Local energies for the spin-1/2 XXZ model on a graph of six sites and seven bonds

The bonds ⟨ij⟩ are 1–2, 2–3, 3–4, 3–5, 4–5, 4–6, 5–6. H = Σ J [Δ SᵢᶻSⱼᶻ − SᵢˣSⱼˣ − SᵢʸSⱼʸ], in the sector whose total Sᶻ is N below its maximum. Enclose the lowest eigenvalue E₀ for
  (a) N = 3; J = 8 on 1–2, 2–3, 4–5 and 4 elsewhere; Δ = 1
  (b) N = 3; J = 8 on 2–3, 4–5 and 4 elsewhere; Δ = 1

Bounds are rounded outwards (lower ones down, upper ones up). Percentages come from the rounded numbers as printed.

(a) No off-diagonal element is positive, so by Perron–Frobenius some ground state is nonnegative and has every symmetry. Up to the site permutation (4 5), and flipping all spins, the amplitudes (with their weights) are ψ₁ on ↓↓↓↑↑↑ (2), ψ₂ on ↓↓↑↓↑↑ (4), ψ₃ on ↓↓↑↑↑↓ (2), ψ₄ on ↓↑↓↓↑↑ (4), ψ₅ on ↓↑↓↑↑↓ (2), ψ₆ on ↓↑↑↓↓↑ (2), ψ₇ on ↓↑↑↓↑↓ (4). The weight w counts the configurations that share an amplitude. H is symmetric for the squared norm Σ wψ², and ⟨H⟩ = Σ wψ(Hψ)/Σ wψ². On the amplitudes, H acts as
  (Hψ)₁ = 6ψ₁ − 4ψ₂
  (Hψ)₂ = −2ψ₁ − 6ψ₂ − 2ψ₃ − 4ψ₄
  (Hψ)₃ = −4ψ₂ + 2ψ₃ − 4ψ₅
  (Hψ)₄ = −4ψ₂ − 10ψ₄ − 2ψ₅ − 2ψ₆ − 4ψ₇
  (Hψ)₅ = −4ψ₃ − 4ψ₄ − 6ψ₅ − 4ψ₆ − 4ψ₇
  (Hψ)₆ = −4ψ₄ − 4ψ₅ − 2ψ₆ − 4ψ₇
  (Hψ)₇ = −4ψ₄ − 2ψ₅ − 2ψ₆ − 6ψ₇
The row sums are 2, −14, −6, −22, −22, −14, −14, so E₀ ≥ −22 (Gershgorin).

For any positive ψ, the lowest level is a weighted average of the entry-by-entry ratios Hψ/ψ, as the overlap of ψ with that nonnegative ground state shows. So the least ratio is a lower bound (Barta), while ⟨H⟩ is an upper bound. ψ = (1, 3, 2, 6, 6, 4, 4) gives Hψ = (−6, −48, −32, −108, −100, −72, −68), with ratios of about −6, −16, −16, −18, −16.67, −18, −17. The least gives E₀ ≥ −18, and ⟨H⟩ = (−12 − 576 − 128 − 2592 − 1200 − 576 − 1088)/(2 + 36 + 8 + 144 + 72 + 32 + 64) = −3086/179 ≤ −17.2402.

ψ = (2, 8, 6, 19, 18, 13, 12) gives Hψ = (−20, −140, −92, −332, −308, −222, −210), with ratios of about −10, −17.5, −15.33, −17.47, −17.11, −17.08, −17.5. The least gives E₀ ≥ −35/2 = −17.5, and ⟨H⟩ = (−80 − 4480 − 1104 − 25232 − 11088 − 5772 − 10080)/(8 + 256 + 72 + 1444 + 648 + 338 + 576) ≤ −17.3058.

ψ = (5, 27, 18, 65, 59, 43, 41) gives Hψ = (−78, −468, −308, −1126, −1022, −746, −710), with ratios of about −15.6, −17.33, −17.11, −17.32, −17.32, −17.35, −17.32. The least gives E₀ ≥ −746/43 ≥ −17.3489, and ⟨H⟩ = (−780 − 50544 − 11088 − 292760 − 120596 − 64156 − 116440)/(50 + 2916 + 648 + 16900 + 6962 + 3698 + 6724) ≤ −17.3192.

Hence −17.3489 ≤ E₀ ≤ −17.3192, a gap of 0.26% of the trial energy's depth below the best unsymmetrized configuration (at −6). Numerically (uncertified) E₀ ≈ −17.3194, so the lower bound has over 99% of the slack.

(b) Now
  (Hψ)₁ = 5ψ₁ − 4ψ₂
  (Hψ)₂ = −2ψ₁ − 7ψ₂ − 2ψ₃ − 4ψ₄
  (Hψ)₃ = −4ψ₂ + ψ₃ − 4ψ₅
  (Hψ)₄ = −4ψ₂ − 9ψ₄ − 2ψ₅ − 2ψ₆ − 2ψ₇
  (Hψ)₅ = −4ψ₃ − 4ψ₄ − 5ψ₅ − 2ψ₆ − 4ψ₇
  (Hψ)₆ = −4ψ₄ − 2ψ₅ − ψ₆ − 4ψ₇
  (Hψ)₇ = −2ψ₄ − 2ψ₅ − 2ψ₆ − 5ψ₇
The row sums are 1, −15, −7, −19, −19, −11, −11, so E₀ ≥ −19.

ψ = (1, 3, 2, 5, 5, 3, 3) gives Hψ = (−7, −47, −30, −79, −71, −45, −41), with ratios of about −7, −15.67, −15, −15.8, −14.2, −15, −13.67. The least gives E₀ ≥ −79/5 = −15.8, and ⟨H⟩ = (−14 − 564 − 120 − 1580 − 710 − 270 − 492)/(2 + 36 + 8 + 100 + 50 + 18 + 36) = −15.

ψ = (3, 12, 7, 19, 16, 11, 9) gives Hψ = (−33, −180, −105, −291, −242, −155, −137), with ratios of about −11, −15, −15, −15.32, −15.125, −14.09, −15.22. The least gives E₀ ≥ −291/19 ≥ −15.3158, and ⟨H⟩ = (−198 − 8640 − 1470 − 22116 − 7744 − 3410 − 4932)/(18 + 576 + 98 + 1444 + 512 + 242 + 324) ≤ −15.0933.

ψ = (10, 46, 27, 75, 62, 40, 35) gives Hψ = (−134, −696, −405, −1133, −938, −604, −529), with ratios of about −13.4, −15.13, −15, −15.11, −15.13, −15.1, −15.11. The least gives E₀ ≥ −348/23 ≥ −15.1305, and ⟨H⟩ = (−2680 − 128064 − 21870 − 339900 − 116312 − 48320 − 74060)/(200 + 8464 + 1458 + 22500 + 7688 + 3200 + 4900) ≤ −15.1044.

Hence −15.1305 ≤ E₀ ≤ −15.1044, a gap of 0.26% of the trial energy's depth below the best unsymmetrized configuration (at −5). Numerically E₀ ≈ −15.1051, so the lower bound has 97% of the slack.